Ground-state bootstrap of four planar rotors with ferromagnetic coupling

The angles φⱼ have period 2π, and nⱼ = −i ∂/∂φⱼ has no cut-off. H = n₁² + n₂² + n₃² + n₄² + V, with
  V = −4 cos 2φ₁ − 6 cos(φ₁ − φ₃) − 6 cos(φ₂ − φ₄) − 6 cos 2φ₃ − 6 cos(φ₃ − φ₄).
Bound the ground energy E₀ on both sides.

Bounds are rounded outwards (lower ones down, upper ones up). Gaps and growth factors come from the printed numbers.

The ground state is invariant under (φ₁, φ₂, φ₃, φ₄) → (−φ₁, −φ₂, −φ₃, −φ₄) and (φ₁, φ₂, φ₃, φ₄) → (φ₁ + π, φ₂ + π, φ₃ + π, φ₄ + π). For an angle θ, write i[H, θ] = 2κm with [θ, m] = i, and V′ = i[m, V]. The stationarity of m sin tθ is the recursion 2κt⟨m cos tθ m⟩ = ⟨V′ sin tθ⟩ − ½κt³⟨cos tθ⟩. For instance, at t = 1:
  θ = 2φ₁: κ = 4, m = 0.5n₁, V′ = 4 sin 2φ₁ + 3 sin(φ₁ − φ₃)
    ⟨m cos θ m⟩ = (4 − 4⟨cos 2φ₁⟩ + 3⟨cos(φ₁ + φ₃)⟩ − 4⟨cos 4φ₁⟩ − 3⟨cos(3φ₁ − φ₃)⟩)/16
  θ = φ₁ − φ₃: κ = 2, m = 0.5n₁ − 0.5n₃, V′ = 4 sin 2φ₁ + 6 sin(φ₁ − φ₃) − 6 sin 2φ₃ − 3 sin(φ₃ − φ₄)
    ⟨m cos θ m⟩ = 0.75 + 1.25⟨cos(φ₁ + φ₃)⟩ + 0.375⟨cos(φ₁ − φ₄)⟩ − 0.25⟨cos(φ₁ − φ₃)⟩ − 0.5⟨cos(3φ₁ − φ₃)⟩ − 0.75⟨cos(2φ₁ − 2φ₃)⟩ − 0.375⟨cos(φ₁ − 2φ₃ + φ₄)⟩ − 0.75⟨cos(φ₁ − 3φ₃)⟩
  θ = φ₂ − φ₄: κ = 2, m = 0.5n₂ − 0.5n₄, V′ = 6 sin(φ₂ − φ₄) + 3 sin(φ₃ − φ₄)
    ⟨m cos θ m⟩ = 0.75 − 0.25⟨cos(φ₂ − φ₄)⟩ + 0.375⟨cos(φ₂ − φ₃)⟩ − 0.75⟨cos(2φ₂ − 2φ₄)⟩ − 0.375⟨cos(φ₂ + φ₃ − 2φ₄)⟩

For a real periodic F, H is the local energy ε = (H exp F)/exp F plus a positive form in the operators ∂ⱼ − ∂ⱼF. Take
  F = 0.6 cos 2φ₁ + 0.5 cos(φ₁ − φ₃) + 1.1 cos(φ₂ − φ₄) + 0.6 cos 2φ₃ + 0.6 cos(φ₃ − φ₄)
  ∂₁F = −1.2 sin 2φ₁ − 0.5 sin(φ₁ − φ₃)
  ∂₂F = −1.1 sin(φ₂ − φ₄)
  ∂₃F = 0.5 sin(φ₁ − φ₃) − 1.2 sin 2φ₃ − 0.6 sin(φ₃ − φ₄)
  ∂₄F = 1.1 sin(φ₂ − φ₄) + 0.6 sin(φ₃ − φ₄)
  ε = −3.26 − 1.6 cos 2φ₁ − 1.2 cos(φ₁ + φ₃) − 0.3 cos(φ₁ − φ₄) − 5 cos(φ₁ − φ₃) − 3.8 cos(φ₂ − φ₄) − 0.66 cos(φ₂ − φ₃) − 3.6 cos 2φ₃ − 0.72 cos(φ₃ + φ₄) − 4.8 cos(φ₃ − φ₄) + 0.72 cos 4φ₁ + 0.6 cos(3φ₁ − φ₃) + 0.25 cos(2φ₁ − 2φ₃) + 0.3 cos(φ₁ − 2φ₃ + φ₄) + 0.6 cos(φ₁ − 3φ₃) + 1.21 cos(2φ₂ − 2φ₄) + 0.66 cos(φ₂ + φ₃ − 2φ₄) + 0.72 cos 4φ₃ + 0.72 cos(3φ₃ − φ₄) + 0.36 cos(2φ₃ − 2φ₄)
A sum of squares proves ε ≥ −19.7, so E₀ ≥ −19.7.

At level L, an operator O combines products of up to L of V's exponentials, and of up to L − 1 with one nⱼ. Every state has ⟨O†O⟩ ≥ 0, and the ground state is stationary and has ⟨O†[H, O]⟩ ≥ 0 too. The least and greatest ⟨H⟩ that they allow bound E₀, by exactly checked semidefinite duals. The gap is from the lower bound to the best trial energy, relative to the zero-point energy, E₀ − min V ≈ 10.6.

L | operators | lower, from ⟨O†O⟩ alone | lower | upper | gap | seconds
1 | 15 | −18.17 | −18.07 | none | 0.066 | 0.08
2 | 101 | −17.401 | −17.380 | −5.96 | 0.0012 | 130

Trial states give E₀ ≤ −16.95 (a product state) and E₀ ≤ −17.367 (all |nⱼ| ≤ 9). With constraints left out at level 2:

restriction | lower | distance from the best trial energy grows by
only multiples of one term's angle | −17.391 | ×1.8
⟨O†[H, O]⟩ ≥ 0 only at level 1, stationarity kept | −17.399 | ×2.5
no new operator uses 2φ₃ | −17.402 | ×2.7

The constraints bound other means too. The last two columns are uncertified.

mean of | certified at level 2, with ⟨H⟩ ≤ the trial energy | an optimum of ⟨O†O⟩ ≥ 0 at level 1 | product state
cos(φ₁ − φ₃) | [0.8654, 0.8689] | 0.87 | 0.86
cos(φ₂ − φ₄) | [0.8005, 0.8069] | 0.81 | 0.76

The harmonic approximation min V + ½Σω, with min V ≈ −28 and ω ≈ 1.98, 5.34, 6.38, 8.88, gives −16.71, which is provably too high.